Diffusion coefficient of a lattice gas whose particles have two internal states

Each site of an infinite chain is empty (0) or holds one particle, in state X or Y. Strings of adjacent sites change at these rates:
X0 ⇌ 0X: 1 both ways
X0 ⇌ 0Y: 1/4 both ways
0X ⇌ Y0: 1/4 both ways
In equilibrium the sites are independent, and 0, X, Y have probabilities 1/3, 1/3, 1/3. Particles are conserved, so there is no gap: if nothing else is conserved, hydrodynamics predicts that a wave of small wave number k relaxes at the rate Dk². Bound the Green–Kubo coefficient D.

Bounds are rounded outwards (lower ones down, upper ones up). Percentages come from the printed bounds, and the one after “at least” is rounded down.

The density is 2/3, and the particle number's variance per site is χ = 2/9. By the Varadhan–Spohn formula, Dχ is the infimum of ΣPc(d + δG)². The sum is over the forward moves, of probability P, rate c and particle displacement d, and δG is the change in any weighted count G of local patterns. G = 0 gives Dχ ≤ (1/9) + (1/9)(1/4) + (1/9)(1/4) = 1/6, so D ≤ 3/4.

Upper bounds. Let N count a pattern, with * for any site. Scaling one count optimally removes b²/A, where b = ΣPc·d·δG and A = ΣPc·δG². For G = N(XY) − N(YX), the flux Pc splits by (d, δG) as (−1, −1): 1/162, (−1, 0): 5/324, (−1, 1): 1/162, (1, −1): 1/162, (1, 0): 7/108, (1, 1): 1/18, (1, 2): 1/81. The distinct gains from a pattern of up to 3 sites that contains no 0, alone or less its mirror image:
G | b | A | D ≤
N(XY) | 1/27 | 4/81 | 0.6250
N(XXY) | 1/81 | 13/729 | 0.7116
N(XY) − N(YX) | 2/27 | 10/81 | 0.5500
N(XXY) − N(YXX) | 2/81 | 28/729 | 0.6786
Together, N(XY) − N(YX), N(X*Y) − N(Y*X) and N(XXY) − N(YXX) have A = [[180,−90,15], [−90,216,51], [15,51,56]]/1458 and b = (2/27, 0, 2/81). The weights −A⁻¹b = (−153/220, −51/220, −27/110) remove b·A⁻¹b, and give D ≤ 0.4910.

Lower bounds. Take other reversible rates a, of either sign, on the same moves, such that forward minus backward rates in a window equal h(window less its last site) − h(window less its first). Then ΣPa·δG = 0 for every G, and Cauchy–Schwarz gives Dχ ≥ (ΣPad)²/Σ(Pa²/c).
With each rule padded to 2 sites, take a = 1 for X0→0Y, −1 for 0X→Y0, and otherwise 0. Then h = [X] + [Y], where brackets test a pattern. So Dχ ≥ (2/9)²/(8/9), and D ≥ 1/4.
With each rule padded to 4 sites, take a = 12 for 0X00→00X0, 6 for 0X0X→00XX, 6 for 0X0Y→00XY, 6 for XX00→X0X0, 6 for YX00→Y0X0, 4 for 0X00→00Y0, 7 for 0X0X→00YX, 7 for 0X0Y→00YY, 1 for XX00→X0Y0, 4 for XX0X→X0YX, 4 for XX0Y→X0YY, 1 for YX00→Y0Y0, 4 for YX0X→Y0YX, 4 for YX0Y→Y0YY, −4 for 00X0→0Y00, −1 for 00XX→0Y0X, −1 for 00XY→0Y0Y, −7 for X0X0→XY00, −4 for X0XX→XY0X, −4 for X0XY→XY0Y, −7 for Y0X0→YY00, −4 for Y0XX→YY0X, −4 for Y0XY→YY0Y, and otherwise 0. Then h = 16[*X*] − 9[*XX] − 9[*XY] + 4[*Y*] + 3[*YX] + 3[*YY] + 3[X*X] + 3[X*Y] − 9[XX*] + 6[XXX] + 6[XXY] + 3[XY*] − 6[XYX] − 6[XYY] + 3[Y*X] + 3[Y*Y] − 9[YX*] + 6[YXX] + 6[YXY] + 3[YY*] − 6[YYX] − 6[YYY]. So Dχ ≥ (4/3)²/(64/3), and D ≥ 3/8.

Optimizing over all patterns, or all such rates, within a window:
sites | independent choices of a | D ≥ | D ≤ | seconds
2 | 1 | 0.2500 | 0.5500 | <0.01
3 | 1 | 0.2500 | 0.4895 | 0.01
4 | 4 | 0.3750 | 0.4687 | 0.05
5 | 8 | 0.3755 | 0.4608 | 0.7
6 | 29 | 0.4160 | – | 0.5

So 0.4160 ≤ D ≤ 0.4608, a width of 9.7% of the upper bound. The uncorrelated estimate G = 0 is too high by at least 62%. With the same rates at other densities (a on 5 sites, G on 4):
density | bound from G = 0 | D ≥ | D ≤
2/11 | 0.7500 | 0.6263 | 0.6707
2/5 | 0.7500 | 0.5013 | 0.5786
6/7 | 0.7500 | 0.3001 | 0.3901
18/19 | 0.7500 | 0.2678 | 0.3522